N-representability conditions along a potential curve: starting from one C≡C bond of cyanoacetylene with its C1–C2 bond stretched to 1.40 Å

We compare three geometries.
A. Cyanoacetylene (C₃HN, SMILES C#CC#N, with its heavy atoms numbered from the left), with its C1–C2 bond stretched from 1.20 to 1.40 Å. It lies along z.
B. Cyanoacetylene, with its C1–C2 bond stretched from 1.20 to 2.05 Å. It lies along z.
C. Cyanoacetylene, with its C1–C2 bond stretched from 1.20 to 3.05 Å. It lies along z.

We keep 6 electrons in 6 localized RHF/6-31G* orbitals, and freeze the other 20. Filled in the mean field: 1 = σ(C1–C2), 2 = πx(C1–C2), 3 = πy(C1–C2). Empty: 4 = σ*(C1–C2), 5 = πx*(C1–C2), 6 = πy*(C1–C2).

H = Σ h_pq E_pq + ½ Σ (pq|rs)(E_pq E_rs − δ_qr E_ps), where E_pq = a_p†a_q + b_p†b_q, and a and b annihilate up and down electrons. Our bounds are for this finite model, defined by these rounded integrals, with h_pq = h_qp, (pq|rs) = (qp|rs) = (rs|pq) and all others zero. Repulsion integrals under 2 were replaced by their mean field. All energies are in millihartree. H leaves out the nuclear repulsion and the frozen electrons' energy, which change with the geometry, so only the gaps can be compared between geometries. Each integral is given at A/B/C.
h11 = −3506/−2692/−2142, h22 = −2593/−2160/−1874, h33 = −2593/−2160/−1874, h44 = −2406/−2402/−2114, h55 = −2392/−2134/−1887, h66 = −2392/−2134/−1887, h14 = 25/50/71, h25 = 40/49/55, h36 = 40/49/55
(11|11) = 711/530/395, (11|22) = 499/397/325, (11|33) = 499/397/325, (11|44) = 689/548/424, (11|55) = 504/414/344, (11|66) = 504/414/344, (22|22) = 442/376/338, (22|33) = 408/349/313, (22|44) = 506/420/353, (22|55) = 455/395/352, (22|66) = 422/367/326, (33|33) = 442/376/338, (33|44) = 506/420/353, (33|55) = 422/367/326, (33|66) = 455/395/352, (44|44) = 717/599/486, (44|55) = 533/451/380, (44|66) = 533/451/380, (55|55) = 492/430/378, (55|66) = 453/396/347, (66|66) = 492/430/378
(12|12) = 67/40/24, (13|13) = 67/40/24, (14|14) = 151/170/182, (15|15) = 29/26/24, (16|16) = 29/26/24, (23|23) = 17/14/13, (24|24) = 32/26/21, (25|25) = 138/155/177, (26|26) = 13/13/13, (34|34) = 32/26/21, (35|35) = 13/13/13, (36|36) = 138/155/177, (45|45) = 48/37/28, (46|46) = 48/37/28, (56|56) = 19/17/15
(11|14) = 0/−7/−15, (11|25) = −3/−4/−4, (11|36) = −3/−4/−4, (22|14) = −7/−13/−17, (22|25) = −13/−16/−20, (22|36) = −11/−14/−18, (33|14) = −7/−13/−17, (33|25) = −11/−14/−18, (33|36) = −13/−16/−20, (44|14) = 0/0/9, (44|25) = −3/0/10, (44|36) = −3/0/10, (55|14) = 4/4/3, (55|25) = 3/6/6, (55|36) = 2/5/5, (66|14) = 4/4/3, (66|25) = 2/5/5, (66|36) = 3/6/6
(12|15) = 0/−4/−9, (12|24) = −2/−4/−5, (12|45) = 52/36/25, (13|16) = 0/−4/−9, (13|34) = −2/−4/−5, (13|46) = 52/36/25, (14|25) = 110/126/147, (14|36) = 110/126/147, (15|24) = 30/25/21, (15|45) = 0/−2/−5, (16|34) = 30/25/21, (16|46) = 0/−2/−5, (23|56) = 16/14/13, (24|45) = 0/−2/−2, (25|36) = 112/129/151, (26|35) = 13/13/13, (34|46) = 0/−2/−2

We want one set of conditions that bounds the energy E of the lowest singlet well at all three geometries. Which are needed where? The variational 2-RDM (two-electron reduced density matrix) lower bound, or bootstrap, is a semidefinite program. Its unknowns are the one- and two-body moments (expectation values), and it minimizes ⟨H⟩ under conditions that the true state meets. The moments that it finds, the minimizer, need not be those of any state. They can be taken real, and averaged over spin rotations and the changes of orbitals' signs that leave H unchanged. We start with the sum rules ⟨N⟩ = 6, ⟨E_pq N⟩ = 6⟨E_pq⟩ and ⟨S²⟩ = 0, and with ⟨O†O⟩ ≥ 0 for every O that removes two electrons (the P condition), adds two (Q) or moves one (G). At each step we try further conditions, going on to larger ones, up to a limit, if none gains much. We shortlist them by their results, and from that list keep the cheapest that lowers the largest gap at least nine tenths as much as the best.

For orbital 1, say, n1 = E11, m1 = 2 − n1, S1 is its spin, and z1, s1 and d1 project on zero, single and double occupation. Numbers are computed in floating point unless they are called proved. Proved bounds are rounded outwards. Unproved energies and gains can be off by 1 in their last digit, as we round them so that they add up. Working uses the printed numbers, an expectation value given without working uses the unrounded moments, and a 0 may be a small number rounded.

The upper bounds come from trial states. Their main configurations are given as the number of electrons in each orbital, with their weights rounded down.
At A, the lowest singlet eigenvector is at −10585.716, with 222000 90.7%, 211011 2.4%, 202020 2.2%, 220002 2.2%, 112110 0.68%, 121101 0.68%.
At B, the lowest singlet eigenvector is at −8593.483, with 222000 66.9%, 202020 7.4%, 220002 7.4%, 211011 6.3%, 112110 2.6%, 121101 2.6%.
At C, the lowest singlet eigenvector is at −7370.877, with 222000 30.1%, 211011 12.2%, 202020 10.5%, 220002 10.5%, 112110 6.7%, 121101 6.7%.

Step 1. P, Q and G leave gaps of 5.905, 13.966 and 14.177.

We look at A. We show a few of the moments, rounded, in units of 10⁻⁴. We mostly pick ones that differ a lot from the trial state's, or that a test below depends on.
moment | meaning | trial state | minimizer
n5 | electrons in πx*(C1–C2) | 854 | 960
m3n6 | holes in πy(C1–C2) times electrons in πy*(C1–C2) | 1363 | 1548
S2·S3 | spin correlation of πx(C1–C2) and πy(C1–C2) | −115 | −173
S3·S5 | spin correlation of πy(C1–C2) and πx*(C1–C2) | 62 | 92
S5·S6 | spin correlation of πx*(C1–C2) and πy*(C1–C2) | −115 | −188
E41² | a pair from σ(C1–C2) to σ*(C1–C2) | −1143 | −1276
E52E63 | electrons from πx(C1–C2) to πx*(C1–C2) and from πy(C1–C2) to πy*(C1–C2) | −2871 | −3218
Against the trial state, the minimizer changes the terms of H that move no electrons by +8.75. Among the others, it saves most on moving two electrons from πx(C1–C2) and πy(C1–C2) to πx*(C1–C2) and πy*(C1–C2) (−8.00).

To find the numbered tests, we scan thousands of simple inequalities at the minimizer, and pick a few that it breaks, favouring short ones with a large estimated gain. For contrast, we sometimes add one that it meets.

Erdahl's T2 condition is ⟨O†O + OO†⟩ ≥ 0 for any sum O of products of a creator followed by two annihilators. The three-body terms cancel.
(1) This tests the amplitude for moving two electrons from σ(C1–C2) and σ*(C1–C2) to πy(C1–C2) and πy*(C1–C2) with the T2 operators u = E51a4 and v = E53a6, writing (u,v) for ⟨u†v + vu†⟩.
(u,u) = ⟨n4 − ½ m1n4 + ½ m1n5 − ½ n4n5 − 2 S1·S5⟩ = 251 − ½(370) + ½(141) − ½(132) − 2(27) = 16.5
(v,v) = ⟨n6 + ½ m3n5 − ½ m3n6 − ½ n5n6 − 2 S3·S5⟩ = 960 + ½(386) − ½(1548) − ½(402) − 2(92) = −6, which is already impossible
(u,v) = ⟨½ E31E64⟩ = ½(−86) = −43
For O = u + v, (O,O) = 16.5 + (−6) + 2(−43) = −75.5, which is impossible. The trial state gives 63. Mixing in 75.5/138.5 ≈ 55% of the trial state would repair it, so alone it can close at most that much of the gap.

(2) The spin of σ(C1–C2) can't pair fully with πx(C1–C2), πy(C1–C2) and σ*(C1–C2) at once. They have spin j ≤ 3/2, and its product with a spin ½ is at least −(j + 1)/2. So S1·(S2 + S3 + S4) ≥ −(5/4) s1.
⟨(5/4) s1 + S1·S2 + S1·S3 + S1·S4⟩ = (5/4)(124) + (−48) + (−48) + (−51) = 8, so it holds. The trial state gives 40.

We look at B. The unit is now 10⁻³.
moment | meaning | trial state | minimizer
m1n4 | holes in σ(C1–C2) times electrons in σ*(C1–C2) | 184 | 205
S1·S5 | spin correlation of σ(C1–C2) and πx*(C1–C2) | 1 | 12
S2·S5 | spin correlation of πx(C1–C2) and πx*(C1–C2) | 1 | −21
S3·S6 | spin correlation of πy(C1–C2) and πy*(C1–C2) | 1 | −21
E62E53 | electrons from πx(C1–C2) to πy*(C1–C2) and from πy(C1–C2) to πx*(C1–C2) | −281 | −123
Against the trial state, the minimizer changes the terms of H that move no electrons by +11.12. Among the others, it saves most on moving two electrons from πx(C1–C2) and πy(C1–C2) to πx*(C1–C2) and πy*(C1–C2) (−33.89), then two electrons from σ(C1–C2) and πx(C1–C2) to σ*(C1–C2) and πx*(C1–C2) (−14.84), then two electrons from σ(C1–C2) and πy(C1–C2) to σ*(C1–C2) and πy*(C1–C2) (−14.84).

(3) This tests the amplitude for moving two electrons from σ(C1–C2) and σ*(C1–C2) to πy(C1–C2) and πy*(C1–C2) with the T2 operators u = E51a4, v = E53a6 and w = E24a4.
(u,u) = ⟨n4 − ½ m1n4 + ½ m1n5 − ½ n4n5 − 2 S1·S5⟩ = 0
(v,v) = ⟨n6 + ½ m3n5 − ½ m3n6 − ½ n5n6 − 2 S3·S5⟩ = 51
(w,w) = ⟨1 − ½ m2 − n4 + d4 + ½ m2n4⟩ = 799
(u,v) = ⟨½ E31E64⟩ = −22
(u,w) = ⟨½ E51E42⟩ = −50
(v,w) = 0
For O = 13u + 5v + w, (O,O) = 169(0) + 25(51) + 799 + 130(−22) + 26(−50) + 10(0) = −2086, which is impossible. The trial state gives 4876.

We look at C.
moment | meaning | trial state | minimizer
d4 | σ*(C1–C2) doubly occupied | 120 | 119
m1 | holes in σ(C1–C2) | 435 | 384
S1·S5 | spin correlation of σ(C1–C2) and πx*(C1–C2) | −32 | 23
S1·S6 | spin correlation of σ(C1–C2) and πy*(C1–C2) | −32 | 23
E41E52 | electrons from σ(C1–C2) to σ*(C1–C2) and from πx(C1–C2) to πx*(C1–C2) | −103 | −300
Against the trial state, the minimizer changes the terms of H that move no electrons by −14.43. Among the others, it saves most on moving two electrons from σ(C1–C2) and πx(C1–C2) to σ*(C1–C2) and πx*(C1–C2) (−50.91), then two electrons from σ(C1–C2) and πy(C1–C2) to σ*(C1–C2) and πy*(C1–C2) (−50.91), then two electrons from πy(C1–C2) and πx*(C1–C2) to πx(C1–C2) and πy*(C1–C2) (−16.52).

(4) X = n4 − m1, the electrons in σ(C1–C2) and σ*(C1–C2) less 2, takes integer values, so X² ≥ X.
⟨X⟩ = ⟨n4 − m1⟩ = 448 − 384 = 64
⟨X²⟩ = ⟨m1 + n4 + 2 z1 + 2 d4 − 2 m1n4⟩ = 384 + 448 + 2(118) + 2(119) − 2(639) = 28
⟨½X(X − 1)⟩ = ½(28) − ½(64) = −18, which is impossible. The trial state gives 3.4. So alone it can close at most 18/21.4 ≈ 84% of the gap.

(5) An odd number of electrons in σ(C1–C2), σ*(C1–C2) and πx*(C1–C2) leaves a net spin. With Y = m1 − n4 − n5 + 1 and T = S1 − S4 − S5, Y + 2Tz is odd, so its square is at least 1, and averaging over rotations gives 3Y² + 4T² ≥ 3.
⟨Y²⟩ = ⟨1 + 3 m1 − n4 − n5 + 2 z1 + 2 d4 + 2 d5 − 2 m1n4 − 2 m1n5 + 2 n4n5⟩ = 1000 + 3(384) − 448 − 635 + 2(118) + 2(119) + 2(182) − 2(639) − 2(300) + 2(263) = 555
⟨T²⟩ = ⟨¾ s1 + ¾ s4 + ¾ s5 − 2 S1·S4 − 2 S1·S5 + 2 S4·S5⟩ = ¾(148) + ¾(209) + ¾(272) − 2(9) − 2(23) + 2(−86) ≈ 236
⟨3Y² + 4T² − 3⟩ = 3(555) + 4(236) − 3000 = −391, which is impossible. The trial state gives 611. So alone it can close at most 391/1002 ≈ 39% of the gap.

T1 is like T2, but for products of three annihilators. T2′ extends T2 by letting each of its two squares add its own single annihilators, on any of the same orbitals, to O. Braces limit O to some orbitals. Three sets in braces give the orbitals for each of O's three factors. We can ask that a few orbitals have a positive reduced density matrix, with only the electron numbers and spins that the other orbitals can complete. Its higher moments are new unknowns, shared with any other condition on those orbitals.
A condition's cost is its number of Lagrange multipliers: one for an equation or inequality, and r(r + 1)/2 for each spin block with r rows, which makes 2034 for P, Q and G. Its gain is the rise in the bound when we add it and solve again.
To search for good orbitals for a type of condition, we estimate the gains of many choices at one geometry, solve with up to three of the most promising, and list the best at that geometry. Other candidates may just take the orbitals of a numbered test. In all we solve with 27 conditions, and list 15.
condition | cost | gain at A | gain at B | gain at C | largest gap
(1) alone | 1 | 0.041 | 0.000 | 0.000 | 14.177
(2) alone | 1 | 0.000 | 0.000 | 0.000 | 14.177
(4) alone | 1 | 0.000 | 0.063 | 0.331 | 13.903
(5) alone | 1 | 0.000 | 0.000 | 0.117 | 14.060
(3) with any coefficients | 6 | 0.068 | 0.206 | 0.000 | 14.177
T2 on {5}†{1,3}{4,6} | 46 | 0.095 | 0.500 | 0.069 | 14.108
(5) for every choice of orbitals | 60 | 0.000 | 0.000 | 0.362 | 13.966
T2′ on {1,4} | 81 | 0.000 | 0.004 | 0.000 | 14.177
T2′ on {1,2} | 81 | 0.000 | 0.000 | 0.000 | 14.177
density matrix of {1,2,3} | 105 | 0.000 | 0.778 | 2.081 | 13.188
T2 on {1,2,3}†{1,2}{2,3} | 276 | 0.000 | 0.658 | 1.582 | 13.308
T2 on {2,5}†{4,6}{1,3,4} | 308 | 0.176 | 0.543 | 1.098 | 13.423
T2 on {1,2,3}†{1,3}{2,3,4} | 681 | 0.000 | 0.692 | 1.687 | 13.274
T1 on {1,2,4,5,6} | 875 | 0.927 | 2.454 | 3.702 | 11.512
T1 on {2,3,4}{4,5,6}{1,2,3,4} | 981 | 1.600 | 4.521 | 4.553 | 9.624
We keep T1 on {2,3,4}{4,5,6}{1,2,3,4}, and the gaps become 4.305, 9.445 and 9.624.

Step 2. The largest gap is at C. The unit is now 10⁻⁴.
moment | meaning | trial state | minimizer
m2n6 | holes in πx(C1–C2) times electrons in πy*(C1–C2) | 5110 | 2631
n5n6 | electrons in πx*(C1–C2) times electrons in πy*(C1–C2) | 5097 | 2343
S1·S2 | spin correlation of σ(C1–C2) and πx(C1–C2) | −641 | −847
S2·S3 | spin correlation of πx(C1–C2) and πy(C1–C2) | −847 | −1104
E41E52 | electrons from σ(C1–C2) to σ*(C1–C2) and from πx(C1–C2) to πx*(C1–C2) | −1027 | −2179

(6) An odd number of electrons in πy(C1–C2) leaves a net spin. With Y = m3 − 1 and T = 2 S1 + 2 S2 + S3, Y + 2Tz is odd, so 3Y² + 4T² ≥ 3.
⟨Y²⟩ = ⟨1 − m3 + 2 z3⟩ = 10000 − 6524 + 2(1862) = 7200
⟨T²⟩ = ⟨3 s1 + 3 s2 + ¾ s3 + 8 S1·S2 + 4 S1·S3 + 4 S2·S3⟩ = 3(1972) + 3(2801) + ¾(2801) + 8(−847) + 4(−847) + 4(−1104) ≈ 1840
⟨3Y² + 4T² − 3⟩ = 3(7200) + 4(1840) − 30000 = −1040, which is impossible. The trial state gives 9148.

We solve with 14 conditions, and list 7.
condition | cost | gain at A | gain at B | gain at C | largest gap
(6) for every choice of orbitals | 60 | 0.000 | 0.374 | 0.137 | 9.487
density matrix of {1,2,3} | 105 | 0.000 | 0.270 | 0.457 | 9.175
density matrices of {1,2,3} and {3,5,6} | 210 | 0.000 | 0.290 | 0.701 | 9.155
T1 on {1,2,4,5} | 220 | 0.064 | 0.168 | 0.209 | 9.415
T2′ on {4,5,6} | 606 | 0.000 | 0.434 | 0.000 | 9.624
T2 on {4,5,6}†{2,3}{4,5,6} | 837 | 0.248 | 0.507 | 1.607 | 8.938
density matrix of {1,2,3,5} | 860 | 0.184 | 0.702 | 2.342 | 8.743
We keep the density matrix of {1,2,3,5}, and the gaps become 4.121, 8.743 and 7.282.

Step 3. The largest gap is at B.
moment | meaning | trial state | minimizer
S1·S6 | spin correlation of σ(C1–C2) and πy*(C1–C2) | 12 | 100
S2·S4 | spin correlation of πx(C1–C2) and σ*(C1–C2) | 12 | 105
S3·S6 | spin correlation of πy(C1–C2) and πy*(C1–C2) | 12 | −108
E41E63 | electrons from σ(C1–C2) to σ*(C1–C2) and from πy(C1–C2) to πy*(C1–C2) | −1968 | −2592
E62E53 | electrons from πx(C1–C2) to πy*(C1–C2) and from πy(C1–C2) to πx*(C1–C2) | −2808 | −2104

Doublet or quartet limits O to that spin.
We solve with 24 conditions, and list 11.
condition | cost | gain at A | gain at B | gain at C | largest gap
doublet T1 on {1,3}{1,2,3}{4,5,6} | 300 | 0.167 | 0.841 | 0.020 | 7.902
T2′ on {4,5,6} | 606 | 0.000 | 0.231 | 0.000 | 8.512
T2 on {1,2,3}†{2,4}{1,3,4} | 681 | 0.000 | 0.592 | 0.031 | 8.151
T2 on {4,5,6}†{2,3}{4,5,6} | 837 | 0.074 | 0.279 | 0.092 | 8.464
T1 on {1,2,3,4,5} | 875 | 0.200 | 0.709 | 0.304 | 8.034
T1 on {1,2,3,4,6} | 875 | 0.180 | 0.651 | 0.377 | 8.092
density matrices of {1,2,4,5} and {1,3,4,6} | 1720 | 1.389 | 3.004 | 1.266 | 6.016
T2′ on {1,2,4,5}†{1,4}{1,2,4,5} | 1806 | 0.255 | 0.660 | 0.099 | 8.083
doublet T1 | 2485 | 0.586 | 1.776 | 1.235 | 6.967
all of T1 | 2695 | 0.586 | 1.776 | 1.235 | 6.967
quartet T2 on {1,2,3,4,6}†{1,3,4,5,6}{2,3,4,5,6} | 2850 | 0.478 | 1.206 | 0.326 | 7.537
We keep the density matrices of {1,2,4,5} and {1,3,4,6}, and the gaps become 2.732, 5.739 and 6.016.

Step 4. The largest gap is at C.
moment | meaning | trial state | minimizer
m2n5 | holes in πx(C1–C2) times electrons in πx*(C1–C2) | 11139 | 10432
n5n6 | electrons in πx*(C1–C2) times electrons in πy*(C1–C2) | 5097 | 4142
S1·S5 | spin correlation of σ(C1–C2) and πx*(C1–C2) | −319 | −184
E41E52 | electrons from σ(C1–C2) to σ*(C1–C2) and from πx(C1–C2) to πx*(C1–C2) | −1027 | −1704
E62E53 | electrons from πx(C1–C2) to πy*(C1–C2) and from πy(C1–C2) to πx*(C1–C2) | −5973 | −5095

We solve with 10 conditions, and list 6.
condition | cost | gain at A | gain at B | gain at C | largest gap
density matrices of {1,2,6}, {1,5,6}, {2,3,6} and {3,5,6} | 420 | 0.000 | 0.015 | 0.127 | 5.889
density matrix of {2,3,5,6} | 860 | 0.488 | 1.362 | 1.687 | 4.377
density matrix of {1,2,3,4} | 860 | 0.230 | 0.625 | 1.653 | 5.114
doublet T1 on {1,2,3}{2,4,6}{3,4,5,6} | 1225 | 0.003 | 0.032 | 0.426 | 5.707
doublet T1 | 2485 | 0.027 | 0.122 | 0.535 | 5.617
T2′ on {1,4,5,6} | 2928 | 0.000 | 0.021 | 0.331 | 5.718
We keep the density matrix of {2,3,5,6}, and the gaps become 2.244, 4.377 and 4.329.

In one more step we find no promising test that differs much from the earlier ones. We solve with 6 conditions, but the one that we would keep lowers the largest gap by only 14%. We stop without it.

The non-parallelity error, the largest gap less the smallest, has gone from 8.272 to 2.133. For comparison, P, Q and G would leave 3.728, 8.177 and 7.843 with all of T1 at a cost of 2695, or 1.060, 3.877 and 3.426 with all of T2′ at a cost of 30201.

For the conditions that we kept, the Lagrange multipliers write H as a constant plus terms with nonnegative expectation values (a sum-of-squares certificate, too long to print). Rounding them and the trial states, checking in exact arithmetic and rounding the result outwards proves −10587.960 ≤ E(A) ≤ −10585.715, −8597.861 ≤ E(B) ≤ −8593.482 and −7375.207 ≤ E(C) ≤ −7370.876.
Evaluating the certificate in the trial state shows where the remaining gap at B is, rounded so as to add up: 0.096 in P, 0.261 in Q, 2.533 in G, 0.060 in T1 on {2,3,4}{4,5,6}{1,2,3,4}, 0.151 in the density matrix of {1,2,3,5}, 0.759 in the density matrices of {1,2,4,5} and {1,3,4,6} and 0.517 in the density matrix of {2,3,5,6}.